Consistent marginals for the spin-½ Heisenberg Lieb ladder

Each cell n ∈ ℤ has spins aₙ, bₙ, cₙ, dₙ and fₙ of length ½ (ħ = 1), and

H = Σₙ [aₙ·dₙ + dₙ·aₙ₊₁ + cₙ·fₙ + fₙ·cₙ₊₁ + 1.5 (aₙ·bₙ + bₙ·cₙ)].

Bound the ground-state energy per cell, e, by requiring a cluster's density matrix to look translation invariant.

Gaps and percentages come from the printed, rounded numbers, unless stated otherwise.

On the consecutive sites c₁, d₁, f₁, a₂, b₂, c₂, d₂, f₂ (written c₁…f₂), sharing each term equally among its copies gives

K = a₂·d₂ + d₁·a₂ + (1/2) (c₁·f₁ + c₂·f₂) + f₁·c₂ + (3/2) (a₂·b₂ + b₂·c₂),

whose translates add up to H. The lowest sectors of K begin at −2.797 for total spin 0 (14 multiplets), −2.92182 for 1 (28) and −2.589 for 2 (20). So e ≥ −2.9219 (bounds are verified and rounded outwards). Averaged over translations, the true state has the same reduced density matrix (marginal) on c₁d₁f₁ and c₂d₂f₂, and minimizing ⟨K⟩ under that condition raises the bound to −2.8251. To see what matters, each row below requires one more operator to have the same mean on all its copies in the cluster. Each was picked for its gain and simplicity, from up to 13 tried at that step.

operator | copies' means in the previous optimal density matrix | e ≥ | part of the full gain so far | lost if only this row is dropped (from unrounded values)
cₙ·fₙ | −0.61, −0.26 | −2.8343 | 90% | 89%
cₙ·dₙ | −0.33, −0.17 | −2.8275 | 98% | 9%
dₙ·fₙ | 0.188, 0.208 | −2.8251 | 100% | 3%

The multipliers of these conditions add terms that cancel between translates. Rounded, they give the certificate

K′ = a₂·d₂ + d₁·a₂ + 0.1 c₁·f₁ + 0.9 c₂·f₂ + f₁·c₂ + 1.5 a₂·b₂ + 1.5 b₂·c₂ − 0.1 c₁·d₁ + 0.1 c₂·d₂ − 0.2 d₁·f₁ + 0.2 d₂·f₂.

The lowest sectors of K′ begin at −2.681 for total spin 0, −2.82612 for 1 and −2.815 for 2. So e ≥ −2.8262. The last row's −2.8251 uses the multipliers before rounding, in a separate certificate.

Matrix-product states of bond dimension χ give e ≤ −2.378 (χ = 2), −2.720 (χ = 4), −2.741 (χ = 8) and −2.743 (χ = 16 to 32). The best product state found has −1.750, so the correlation energy is about 0.993. The table's three lower bounds impose no condition, equal means for the terms of H, and equal marginals. The gap from the third to −2.743 is given relative to the correlation energy.

best cluster tried of each length | states | no condition | terms of H | marginals | gap | time
d₁…f₂ | 128 | −2.836 | −2.836 | −2.836 | 9.4% | 0.03 s
c₁…f₂ | 256 | −2.9219 | −2.8343 | −2.8251 | 8.3% | 0.05 s
b₁…f₂ | 512 | −3.008 | −2.831 | −2.815 | 7.3% | 0.09 s
a₁…f₂ | 1024 | −2.944 | −2.8261 | −2.799 | 5.6% | 0.2 s
d₁…d₃ | 2048 | −2.882 | −2.812 | −2.787 | 4.4% | 0.6 s
d₁…f₃ | 4096 | −2.795 | −2.783 | −2.768 | 2.5% | 5 s

Hence −2.768 ≤ e ≤ −2.743. The lower bound comes from the marginals on d₁…f₃, by a separate certificate that is not printed. On d₁…f₃, operators outside H close 38% of the gap left at −2.783.

uncertified mean | optimum on 8 spins | on 12 | trial state
aₙ·dₙ | −0.417 | −0.369 | −0.360
dₙ·aₙ₊₁ | −0.395 | −0.369 | −0.360
cₙ·fₙ | −0.386 | −0.369 | −0.360
fₙ·cₙ₊₁ | −0.388 | −0.369 | −0.360
aₙ·bₙ | −0.401 | −0.431 | −0.434
bₙ·cₙ | −0.426 | −0.431 | −0.434
cₙ·dₙ | −0.185 | −0.176 | −0.174
dₙ·fₙ | 0.194 | 0.188 | 0.190

The optimum has entropy 2.08 bits on c₁…f₂ but 2.27 on c₁d₁f₁, a drop that no translation-invariant state can have. On d₁…f₃ the drop is 0.022 bits.

With coefficient g on O = aₙ·bₙ + bₙ·cₙ, equal marginals within d₁…f₃ and freshly optimized trial states with χ ≤ 16 give:

g | e ≥ | e ≤ | product state | gap | ⟨O⟩ at the optimum | in the trial state
0.375 | −1.955 | −1.905 | −1.187 | 7.0% | −0.438 | −0.529
0.75 | −2.174 | −2.141 | −1.375 | 4.3% | −0.690 | −0.710
1.5 | −2.768 | −2.743 | −1.750 | 2.5% | −0.862 | −0.869
2.25 | −3.442 | −3.420 | −2.125 | 1.7% | −0.925 | −0.928
3 | −4.147 | −4.128 | −2.500 | 1.2% | −0.953 | −0.955